Three lower bounds compared for a cosh-type well on the line

A particle on the line has H = −d²/dx² + V with V = cosh²x − sech⁴x (ħ²/2m = 1). E₀ is its lowest energy. Bound E₀ by a solvable potential, by a factorization and by Temple's inequality.

Bounds are rounded outwards (lower ones down, upper ones up). Gaps, percentages and ratios of misses come from the rounded numbers as printed.

The ground state has no node, so work among even states. Put y = sech²x ∈ (0, 1], so that y′ = −2y tanh x, tanh²x = 1 − y and V = 1/y − y².

The Pöschl–Teller potential V₀ = −15y/4 has levels eₙ = −(3/2 − 2n)² for n < 3/4, and a continuum from 0. Since
  y(V − V₀ − 71/20) = 1 − 71y/20 + 15y²/4 − y³ = (y − 2/3)²(719/480 − y) + (147/160)(y − 38/63)² ≥ 0
min–max gives E₀ ≥ −9/4 + 71/20 = 13/10.

For real W(x), integrating ‖ψ′ + Wψ‖² by parts gives H = A†A + U, with A = d/dx + W and U = V + W′ − W². As A†A ≥ 0, E₀ ≥ inf U, and a number lies under U if the difference can be written with no negative term. With W = (a + by) tanh x, U = 1/y − a² + (a² − 2ab + a − 2b)y + (2ab − b² + 3b − 1)y² + b²y³, and inf U is largest near a = 1.86 and b = −0.426. For W = (23/12 − y/2) tanh x,
  W′ = 35y/12 − 3y²/2 and W² = 529/144 − 805y/144 + 13y²/6 − y³/4
  U = 1/y − 529/144 + 1225y/144 − 14y²/3 + y³/4
  y(U − 17/12) = 1 − 733y/144 + 1225y²/144 − 14y³/3 + y⁴/4 = (1 − y)[(y − 1/2)²(575/144 − y/4) + (25/144)(y − 1/10)²] ≥ 0
so E₀ ≥ 17/12 > 1.416.

Let E₁ be the next level in this sector. The Pöschl–Teller potential V₀ = −12y has levels eₙ = −(3 − 2n)² for n < 3/2, and a continuum from 0. Since
  y(V − V₀ − 41/6) = 1 − 41y/6 + 12y² − y³ = (y − 1/3)²(47/24 − y) + (75/8)(y − 13/45)² ≥ 0
min–max gives E₁ ≥ −1 + 41/6 = 35/6. If E₁ ≥ ρ, then (H − E₀)(H − ρ) ≥ 0, so a state of mean energy η < ρ and variance σ² gives Temple's bounds η − σ²/(ρ − η) ≤ E₀ ≤ η.

For ψ = φ = (sech x)^(5/2), (H + 25/4)ψ = (1/y + 35y/4 − y²)φ. Averaging over the normalized φ², ⟨yⁿ⁺¹⟩/⟨yⁿ⟩ = (2n + 5)/(2(n + 3)), so ⟨1/y²⟩ = 8/3, ⟨1/y⟩ = 4/3, ⟨y⟩ = 5/6, ⟨y²⟩ = 35/48, ⟨y³⟩ = 21/32 and ⟨y⁴⟩ = 77/128. Then
  (ψ, (H + 25/4)ψ) = ⟨1/y + 35y/4 − y²⟩ = 4/3 + 175/24 − 35/48 = 379/48
  ‖(H + 25/4)ψ‖² = ⟨1/y² + 35/2 − 2y + 1225y²/16 − 35y³/2 + y⁴⟩ = 8/3 + 35/2 − 5/3 + 42875/768 − 735/64 + 77/128 = 48725/768
so η = −25/4 + 379/48 = 79/48 and σ² = 48725/768 − (379/48)² = 1267/1152. Thus E₀ ≥ 79/48 − (1267/1152)/(35/6 − 79/48) = 13345/9648 > 1.383.

So 1.416 ≤ E₀ ≤ 1.646, a gap of 15% of the zero-point energy. Numerically (uncertified) E₀ ≈ 1.5525. On the same scale the lower bounds 1.300, 1.416 and 1.383 miss it by 16%, 8.8% and 11%, and the upper by 6.0%. Here the factorization comes 0.1695/0.1365 ≈ 1.2 times closer than Temple's inequality.